Torsional levels of 1,2-pentadiene

Let φ be the C–C–C–C dihedral angle of 1,2-pentadiene (SMILES C=C=CCC). In cm⁻¹, on 2π-periodic functions,

H = −(d/dφ)F(d/dφ) + V, F = 1.49 + 0.43 cos φ + 0.24 cos 2φ + 0.08 cos 3φ,
V = 331 − 54 cos φ + 30 cos 2φ − 297 cos 3φ − 5 cos 4φ − 5 cos 5φ.

V was fitted to MP2/def2-TZVP energies along a relaxed scan (rms error under 0.5 cm⁻¹ before rounding), and F to the inverse reduced moment of inertia; the rounded numbers define H. Let E₀ < E₁ < … be the levels whose states are even in φ. Bound the ground level E₀ and the spacings above it, and find what they prove about the shape of 1,2-pentadiene. All claims are about this model, not about experiment.

Bounds, including derived ones, the tabulated min U and any figure marked "at least", are rounded outwards (lower ones down, upper ones up). Percentages come from the printed numbers.

Between 0° and 180°, V peaks at 59° (586.4) and 180° (712.0). The well at 0° has V = 0.00 and V″ = 2812.0, so its harmonic quantum is √(2·2.2400·2812.0) = 112.24 and its harmonic ground level 56.12. The well at 118° has V = 49.29 and V″ = 2588.7, so its harmonic quantum is √(2·1.2334·2588.7) = 79.91 and its harmonic ground level 89.25.

For any S(φ), Barta's inequality with exp S gives E₀ ≥ min U, where U = V − (FS′)′ − FS′². A cosine series S makes U a polynomial in cos φ, whose minimum is checked by Sturm's theorem.

S = 5.8 cos φ gives U ≈ 308.0 − 49.0 cos φ + 53.1 cos 2φ − 292.6 cos 3φ − 2.1 cos 4φ − 4.3 cos 5φ, with the minima 13.0 at 0° and 13.6 at 117°.

S = 5.4 cos φ + 2.9 cos 2φ gives a U with the minima 38.1 at 0° and 38.1 at 118°.

S = 4.9 cos φ + 2.2 cos 2φ + 1.11 cos 3φ gives a U with the minima 52.40 at 8° and 52.45 at 118°.

cosines in S | best min U found | distance to the upper bound 53.945725, relative to the zero-point energy 53.9 | time
1 | 12.9 | 76% | 90 ms
2 | 38.0 | 30% | 100 ms
3 | 52.3 | 3.1% | 100 ms
4 | 53.906 | 0.074% | 200 ms
6 | 53.945688 | 6.9×10⁻⁵% | 500 ms

Excited levels need another argument. Keep cos mφ for m ≤ M. Within the omitted waves H ≥ 1.22m², and only the first 5 of them couple back, so a finite matrix bounds every level from below. That floor passes E₁ only from m ≈ √(88.59/1.22) = 8.5. The upper ends are Ritz values, and the results after this table use M = 32. Rows that would repeat the one above are left out.

M | E₀ | E₁ | time
4 | [−56, 101] | [−40, 149] | 6 ms
8 | [12, 59] | [35, 98] | 10 ms
12 | [53.41, 54.11] | [87.2, 89.0] | 10 ms
16 | [53.9427, 53.9476] | [88.543, 88.628] | 20 ms
20 | [53.945717, 53.945732] | [88.59454, 88.59522] | 20 ms
24 | [53.945724, 53.945725] | [88.594873, 88.594877] | 20 ms
28 | [53.945724, 53.945725] | [88.594874, 88.594875] | 30 ms

In this table Barta's bound with 4 cosines is passed at M = 16. The lowest harmonic level, 56.12, is too high by at least 2.1.

With E₁ in [88.594874, 88.594875], the spacing E₁ − E₀ is 34.649 to 34.650. The same truncation works in the other sector, where the bounds are subtracted before rounding. Among sin mφ, the lowest level is 34.649 to 34.650 above E₀. E₀ is about 532.5 below the lowest peak, at 59°.

Which levels belong to the well at 118°? A Ritz vector's residual, over the certified distance to the neighbouring levels, bounds the error in any probability (Davis–Kahan), here by 4×10⁻⁶. The weights from 59° to 180°, with its symmetric images, are:

level | energy | weight
E₀ | [53.945724, 53.945725] | ≤ 0.001
E₁ | [88.594874, 88.594875] | ≥ 0.999

So E₁ is the first of these levels to lie mostly in that range, and it is below the well's rim, 586.4. That conformer of 1,2-pentadiene is 34.649 to 34.650 cm⁻¹ above the ground level. Against the well at 0°, the minima alone would say 49.29, and the harmonic levels 33.13.

Gaps and ratios use the printed bounds unless stated. Intermediate decimals and uncertified values are each rounded from full precision, but the harmonic levels and the differences between wells use the printed ones.